Relaxation rate of a birth–death process with stimulated and spontaneous emission

A count n = 0, 1, 2, … rises by one at rate b(n) = 3(n + 1) (stimulated and spontaneous emission) and falls by one at rate d(n) = 6n + 2n²/(n² + 1) (decay + sigmoidal predation). Bound the generator's gap Δ, with no cut-off on n.

Bounds are rounded outwards (lower ones down, upper ones up), and the constant B in Hardy's inequality is rounded up. Percentages come from the printed bounds.

For any observable f, the differences f(n+1) − f(n) decay under a tridiagonal matrix whose row n is −d(n), a(n) = b(n) + d(n+1), −b(n+1). Constants drop out, so its lowest level is Δ. A positive trial vector with successive ratios v(n) gives Chen's Barta-type bound Δ ≥ inf κ(n), κ = a(n) − d(n)/v(n−1) − b(n+1)v(n).
With v = 1, κ = (3n⁴ + 6n³ + 9n² + 10n + 8)/[(n² + 1)(n² + 2n + 2)], and runs 4, 3.6, 3.2, 262/85, 3.04, 3.02, …. Its infimum is the limit n → ∞, so Δ ≥ 3.
With v = 10/9, κ = (4n⁵ + 46n⁴ + 88n³ + 119n² + 138n + 100)/[15(n² + 1)(n² + 2n + 2)], and runs 10/3, 3.3, 242/75, 3.40, 3.63, 3.88, …. Its least value is at n = 2, so Δ ≥ 242/75.

From π(n+1)/π(n) = b(n)/d(n+1), the equilibrium π runs 0.56, 0.24, 0.11, 0.048, 0.022, 0.011, 0.0050, 0.0024, …, with median 0. Hardy's inequality gives Δ ≥ 1/(4B), where B is the largest product of a tail's probability and the resistance Σ1/(πb) between it and the median. From the unrounded π, the largest is 0.438 × 0.593 for n ≥ 1. So Δ ≥ 1/(4 × 0.26) ≥ 0.961.

To force κ ≥ x, take p(n) = b(n+1)v(n) from the pivots p(n) = a(n) − x − b(n)d(n)/p(n−1). Long values of b, d and a are shown to five digits, but used unrounded:
n | b | d | a | p at x = 3.48, rounded down | at 3.49, up
0 | 3 | 0 | 10 | 6.52 | 6.51
1 | 6 | 7 | 19.6 | 9.6782 | 9.6584
2 | 9 | 13.6 | 28.8 | 12.673 | 12.638
3 | 12 | 19.8 | 644/17 | 15.653 | 15.592
4 | 15 | 440/17 | 610/13 | 18.64 | 18.534
5 | 18 | 415/13 | 2070/37 | 21.638 | 21.453
6 | 21 | 1404/37 | 64.96 | 24.652 | 24.326
7 | 24 | 43.96 | 4808/65 | 27.691 | 27.109
8 | 27 | 3248/65 | 3402/41 | 30.773 | 29.718
9 | 30 | 2295/41 | 9290/101 | 33.93 | 31.984
10 | 33 | 6260/101 | 6160/61 | 37.222 | 33.545
11 | 36 | 4147/61 | 109.99 | 40.754 | 33.538
12 | 39 | 73.986 | 10114/85 | 44.706 | 29.463
13 | 42 | 6799/85 | 127.99 | 49.363 | 10.476
14 | 45 | 85.990 | 136.99 | 55.121 | −235.87
15 | 48 | 91.991 | 145.99 | 62.405 | –
16 | 51 | 97.992 | 154.99 | – | –
As p(15) ≥ (6/5)b(16), continue with v = 6/5. Then κ(16 + j) − 3.48 ≥ (30j⁵ + 2359j⁴ + 74064j³ + 1160180j² + 9064172j + 28244570)/[75(j² + 34j + 290)(j² + 32j + 257)] ≥ 0, so Δ ≥ 3.48. The pivot −235.87 shows that a finite block has a level at or below 3.49, so Δ ≤ 3.49.

The same two tests, with x optimized:
pivots kept | tail v | Δ ≥ | Δ ≤ | width over the best upper bound | seconds
3 | 11/10 | 3.32 | 5.35 | 58% | 0.1
7 | 21/20 | 3.463 | 3.77 | 8.8% | 0.1
10 | 51/50 | 3.48167 | 3.550 | 2.0% | 0.1
14 | 51/50 | 3.48203 | 3.4907 | 0.25% | 0.1
17 | 51/50 | 3.48216 | 3.4838 | 0.047% | 0.1
21 | 51/50 | 3.48219 | 3.48236 | 0.0049% | 0.1
24 | 51/50 | 3.48220 | 3.48223 | <0.001% | 0.1

So 3.48220 ≤ Δ ≤ 3.48223, a width of under 0.001% of the upper bound. Hardy reaches 28% of that bound, and v = 10/9 reaches 93%. The test function n has ⟨b⟩/Var n ≈ 5.421/1.549, about 1.01 times that bound (uncertified).